Free energy of a spin-1 Heisenberg cluster on a sawtooth ring of 3 triangles

Quantum spins a, b, c, d, e, f of size 1 have H = ΣJ S·S′ = a·b + a·f + b·c + c·d + d·e + e·f − (a·c + a·e + c·e). With ħ and Boltzmann's constant 1, bound F = −T ln Z at T = 2.

Bounds are rounded outwards (lower ones down, upper ones up), and the gaps between them come from the printed numbers.

There are 3⁶ = 729 states. With X = S(S + 1) = 2, the means mₙ of Hⁿ over them are m₁ = 0, m₂ = ΣJ²XX′/3 = (6×2² + 3×2²)/3 = 12 and, with four triangles, abc, ace, aef and cde, m₃ = (2/3)ΣΠ(JX) − ΣJ³XX′/6 = (2/3)(−4×8) − 12/6 = −70/3. Exact integer traces give the next ones as 1240/3, −19970/9, 667664/27, −5410958/27.

Adding angular momenta, b·(a + c) ≥ −3, −c·(a + e) ≥ −2, −a·e ≥ −1, f·(a + e) ≥ −3 and d·(c + e) ≥ −3, so H ≥ −12. Likewise b·(a + c) ≤ 2, −(a·c + a·e + c·e) ≤ 3, f·(a + e) ≤ 2 and d·(c + e) ≤ 2, so H ≤ 9.

Z/729 is the mean over the spectrum of φ(x) = exp(−(1/2)x), whose derivatives alternate in sign. A Gauss, Radau or Lobatto rule replaces the spectrum by a few weighted nodes with the same first K moments. It fixes none, one or both of those two ends as nodes, and the others are the roots of an orthogonal polynomial. By Hermite's remainder it overestimates Z if it has a node at −12, and otherwise underestimates it.
K = 2: Radau gives (1/13) φ(−12) + (12/13) φ(1) ≈ 31.03 + 0.56, so F ≥ −20.090.
   Radau gives (27/31) φ(−4/3) + (4/31) φ(9) ≈ 1.6964 + 0.0014, so F ≤ −14.242.
K = 3: Lobatto gives 0.04338 φ(−12) + 0.8858 φ(−19/144) + (652/9205) φ(9) ≈ 17.50 + 0.95 + 0.0008, so F ≥ −19.014.
   Gauss, from the roots of 18x² + 35x − 216, gives 0.36489 φ(−4.5702) + 0.6351 φ(2.626) ≈ 3.586 + 0.171, so F ≤ −15.830.
K = 4: Radau, from the roots of 2934x² − 342x − 29161, gives 0.015215 φ(−12) + 0.47254 φ(−3.095) + 0.51224 φ(3.211) ≈ 6.138 + 2.221 + 0.103, so F ≥ −17.455.
   Radau, from the roots of 4671x² + 18153x − 43958, gives 0.25691 φ(−5.5745) + 0.7188 φ(1.688) + 0.02430 φ(9) ≈ 4.171 + 0.309 + 0.0003, so F ≤ −16.182.
K = 5: Lobatto, from the roots of 616245x² + 917187x − 5994358, gives 0.010606 φ(−12) + 0.3725 φ(−3.951) + 0.6046 φ(2.462) + 0.01226 φ(9) ≈ 4.279 + 2.686 + 0.177 + 0.0001, so F ≥ −17.116.
   Gauss, from the roots of x³ + 5.06863x² − 24.5888x − 37.4902, gives 0.096921 φ(−7.6438) + 0.53389 φ(−1.2742) + 0.3692 φ(3.849) ≈ 4.428 + 1.010 + 0.054, so F ≤ −16.589.
K = 6: Radau, from the roots of x³ + 2.32141x² − 24.2685x − 10.1856, gives 0.0050887 φ(−12) + 0.16276 φ(−6.0528) + 0.52749 φ(−0.40666) + 0.3047 φ(4.138) ≈ 2.0529 + 3.3566 + 0.6464 + 0.0385, so F ≥ −16.799.
   Radau, from the roots of x³ + 6.9073x² − 17.443x − 54.794, gives 0.070569 φ(−8.2185) + 0.4749 φ(−2.008) + 0.4501 φ(3.320) + 0.004421 φ(9) ≈ 4.298 + 1.296 + 0.086 + 5×10⁻⁵, so F ≤ −16.657.

Twenty traces took 0.4 s. Gaps are relative to −T ln 729 − F, which is 3.54 at the last row's midpoint, and K = 11 is skipped.
K | F ≥ | F ≤ | gap
6 | −16.799 | −16.657 | 4.0%
7 | −16.759 | −16.715 | 1.2%
8 | −16.7314 | −16.7222 | 0.26%
9 | −16.7287 | −16.7264 | 0.065%
10 | −16.72722 | −16.72683 | 0.011%
12 | −16.727051 | −16.727038 | 0.00037%
13 | −16.7270464 | −16.7270443 | 5.9×10⁻⁵%
For the lower bound at K = 6, the bond-by-bond floor −15 gives −16.917, and the floor −11.38 from a certified diagonalization gives −16.779.

The susceptibility has χT = tr M²e^(−H/T)/Z, with M = ΣSᶻ. The same rules bound that trace, on the spectrum weighted by M², and it is divided by the opposite bound on Z. The mean of M² over all states is ΣX/3 = 4, that of M²H is (2/9)ΣJXX′ = 8/3, and higher powers of H give 364/9, 56/9, 26356/27, −19576/9. With K = 12:
T | F ≥ | F ≤ | χT ≥ | χT ≤
8 | −53.542 | −53.541 | 3.607 | 3.608
4 | −28.076 | −28.075 | 3.114 | 3.115
2 | −16.728 | −16.727 | 2.080 | 2.081
1 | −12.765 | −12.760 | 0.935 | 0.945
1/2 | −11.78 | −11.62 | 0.25 | 0.62